Is there a gap in a qutrit chain with the moves 01 ↔ 10, 02 ↔ 11 and 12 ↔ 21?

Each site of an infinite chain has the states |0⟩, |1⟩, |2⟩, and H = Σhᵢ, where hᵢ acts on 2 consecutive sites as 2P₁ + P₂ + 2P₃, with orthogonal projectors on
P₁: 3|01⟩ − |10⟩
P₂: 3|02⟩ − 2|11⟩
P₃: 3|12⟩ − 2|21⟩
Bound Δ, the infimum of the positive spectrum over all finite defects and domain walls between zero-energy states.

All bounds are rounded outwards (lower ones down, upper ones up). The percentage width comes from the printed bounds.

The moves conserve the count N(1) + 2N(2). Up to period 3, the repeating patterns on which no term acts are 0 and 2.

Upper bounds. H maps a finite defect in such patterns only to other shapes and positions of it, and any positive level among these is at least Δ (z is the Bloch phase per step, tried at ±1). A search of hundreds of defects for low levels gave these examples:
- …000 1 000… only hops, in steps of 1. On it 5H = 10 − 3z − 3z⁻¹. At z = 1 this is 4/5.
- …222 1 222… only hops, in steps of 1. On it 13H = 26 − 12z − 12z⁻¹. At z = 1 this is 2/13.

On 3 sites, h₁+h₂ splits the strings on which it acts into connected classes:
001 010 100: [[9,−3,0], [−3,10,−3], [0,−3,1]]/5, eigenvalues 0, 7/5, 13/5
002 011 020 101 110: [[45,−30,0,0,0], [−30,137,0,−39,0], [0,0,45,0,−30], [0,−39,0,130,−39], [0,0,−30,−39,33]]/65, characteristic polynomial x(4225x⁴ − 25350x³ + 50804x² − 39858x + 10323), eigenvalues 0, 0.536, 0.944, 1.73, 2.79
012 021 102 111: [[207,−60,−39,0], [−60,85,0,−30], [−39,0,58,−30], [0,−30,−30,40]]/65, eigenvalues 0.0122, 1.06, 1.23, 3.70
022 112 121 202 211: [[9,−6,0,0,0], [−6,22,−12,0,0], [0,−12,26,0,−12], [0,0,0,9,−6], [0,0,−12,−6,12]]/13, eigenvalues 0, 0.470, 0.874, 1.58, 3.07
120 201 210: [[90,0,−60], [0,117,−39], [−60,−39,53]]/65, characteristic polynomial x(65x² − 260x + 252), eigenvalues 0, 1.65, 2.35
122 212 221: [[18,−12,0], [−12,26,−12], [0,−12,8]]/13, eigenvalues 0, 14/13, 38/13

Lower bounds. Let εₘ be the least nonzero level of m consecutive terms with open ends. Terms more than 1 apart commute, so their products are ≥ 0, and ‖h‖ ≤ 2. Squaring the block and adding its translates, as Knabe did, then gives Δ ≥ (mεₘ − 2)/(m − 1), which no length below makes positive. More flexibly, a semidefinite program makes Σᵢⱼhᵢhⱼ/(m − |i − j|) − γΣhᵢ/m + Y⊗1 − 1⊗Y ≥ 0 on the block, where Y acts on the excited states of m − 1 terms, within each class of strings that they connect. Over all translates Y cancels and only distant products are missing, so H² ≥ γH and Δ ≥ γ.
m | largest matrix | εₘ ≥ | in the class of | unknowns in Y | γ | seconds
2 | 5 | 0.0122 | 012 | 3 | fails (≈ −0.70) | 0.02
3 | 12 | 0.00869 | 0122 | 39 | fails (≈ −0.11) | 0.04
4 | 30 | 0.00745 | 01222 | 333 | fails (≈ −0.0067) | 0.2
5 | 76 | 0.00696 | 012222 | 2550 | 0.00367 | 6
6 | 196 | 0.00656 | 0122220 | – | not run | 0.5

What mattered at m = 5. Each version of that inequality is limited by a worst block state (uncertified), whose products at distance 0, 1, … add up to about the best γ, in units of its energy. With Y = 0 it has 26, 47, 27, <1, ≈0% of its energy on successive terms, whereas Y forces equal shares.
version | % of its energy in the leading parts of h | products by distance | γ
Y = 0 | P₃: 47, P₁: 38, P₂: 15 | 1.851, −2.292, 0.020, 0.0003, ≈0 | none
no products beyond distance 1 | P₃: 61, P₂: 32, P₁: 7 | 1.676, −1.866 | none
full | P₃: 38, P₂: 33, P₁: 29 | 1.6751, −1.7118, 0.0383, 0.0020, 0.0001 | 0.00367

So 0.00367 ≤ Δ ≤ 2/13, a width of 98% of the upper bound.